Young-diagram inequalities for an SU(3) strip with four sites, one square and one pentagon per cell

For each n ∈ ℤ, the sites aₙ, bₙ, cₙ and dₙ have three states (colours), P swaps two sites, and

H = Σₙ [P(aₙ, bₙ) + P(bₙ, cₙ) + P(aₙ, dₙ) + P(dₙ, cₙ₊₁) + P(bₙ, bₙ₊₁) + P(cₙ, aₙ₊₁)].

Bound the ground-state energy per cell, e, in exact rationals.

Bounds are rounded outwards (lower ones down, upper ones up), but values after ≈ are rounded to the nearest. The gap and percentages come from the printed bounds.

Averaged over n, let x = ⟨P(aₙ, bₙ) + P(bₙ, cₙ)⟩/2, y = ⟨P(aₙ, dₙ) + P(dₙ, cₙ₊₁)⟩/2, z = ⟨P(bₙ, bₙ₊₁)⟩ and u = ⟨P(cₙ, aₙ₊₁)⟩, so that e = 2x + 2y + z + u. A block here is two groups of sites, with one coupling inside each and one between them. The sum P(A) of all swaps in a group equals Σ(column − row) over the boxes of its Young diagram, which has at most three rows and is written by row lengths. The swaps across are P(A; B) = P(A ∪ B) − P(A) − P(B), and α⊗β → γ gives the diagrams of A, B and A ∪ B. A block's lowest level, averaged over its images under the lattice's symmetries, is a linear inequality on the means, and a linear program combines these.

Single bonds give x ≥ −1, y ≥ −1, z ≥ −1 and u ≥ −1, so e ≥ −2 − 2 − 1 − 1 = −6. Such blocks of three gain nothing in x, y, z and u alone.

Blocks of four sites:
- P(b₁, a₂; c₁, b₂) is least for [11]⊗[2] → [211], at −2 + 1 − 1 = −2, tied with [2]⊗[11] → [211] and [2]⊗[2] → [22], so 2x + z + u ≥ −2 (the last optimum had −4).
Then e = (2x + z + u) + 2y ≥ −2 − 2 = −4. An optimal point is x = 0, y = −1, z = −1, u = −1. Such blocks of five or six gain nothing in x, y, z and u alone.

Bring in the uncoupled p = ⟨P(aₙ, cₙ₊₁)⟩, which must cancel in the end:
- P(a₁, d₁, b₂, a₃; c₂) is least for [22]⊗[1] → [221], at −2 − 0 = −2, tied with [31]⊗[1] → [311], so x + y + u + p ≥ −2.
- P(b₁, a₂, c₂, b₃; b₂) is least for [22]⊗[1] → [221], at −2 − 0 = −2, tied with [31]⊗[1] → [311], so x + z ≥ −1.
- 2P(a₁, c₂; d₁) − P(a₁, c₂) is least for [11]⊗[1] → [111], at 2(−3 + 1) − (−1) = −3, tied with [2]⊗[1] → [21], so 4y − p ≥ −3.
Then e = (2/5)(x + y + u + p) + (2/5)(x + z) + (3/5)(2x + z + u) + (2/5)(4y − p) ≥ −4/5 − 2/5 − 6/5 − 6/5 = −18/5 = −3.6. An optimal point is x = 0, y = −4/5, z = −1, u = −1, p = −1/5.

All two-group blocks of up to six among nine consecutive sites (ordered a₁, b₁, c₁, d₁, a₂, …), with 20 unknowns, stay at −18/5. The uncoupled p was picked with hindsight, by trying subsets of the means in this program's certificate.

From above, take products of antisymmetrized blocks. A swap is −1 inside one, and between blocks its mean is the chance of equal colours. Periods of 1, 2 and 3 cells were searched.
- Single sites, repeated every two cells: give colour 1 to a₁, c₁, b₂, colour 2 to b₁, d₁, a₂ and colour 3 to c₂, d₂. Then x = 0, y = 0, z = 0 and u = 0, so e ≤ 0.
- Pairs, repeated every two cells: antisymmetrize a₁d₁ in colours {1, 2} and a₂d₂ in colours {2, 3}; give colour 1 to c₁, b₂ and colour 3 to b₁, c₂. Then x = 0, y = (−2×1 + 2×0)/4 = −1/2, z = 0 and u = 0, so e ≤ −1.
- Up to three sites, repeated every three cells: antisymmetrize a₁b₁d₁ in a singlet, c₁a₂b₂ in a singlet, c₂a₃d₃ in a singlet and d₂b₃c₃ in a singlet. Then x = (−3×1 + 3×1/3)/6 = −1/3, y = (−3×1 + 3×1/3)/6 = −1/3, z = 1/3 and u = (−2×1 + 1/3)/3 = −5/9, so e ≤ −14/9 ≈ −1.5556.

Numerically, weighted clusters of 9 sites certify e ≥ −3.414 (0.2 s for the best cluster tried), and a matrix-product state of bond dimension 32 certifies e ≤ −2.547 (4 s). The gap between the rational bounds −18/5 and −14/9 is 2.04, about 45% of the best upper bound's depth below the infinite-temperature energy of 2.

The matrix-product state has x = −0.420, y = −0.666, z = −0.147, u = −0.228 and p = 0.015 (uncertified).

With coupling J on the u bonds, e = 2x + 2y + z + Ju. Leaving out the uncoupled pairs, the inequalities above give:

J | optimal x, y, z, u | e ≥
0 to 1 | −1, −1, 0, 0 | −4
1 to 4 | 0, −1, −1, −1 | −3 − J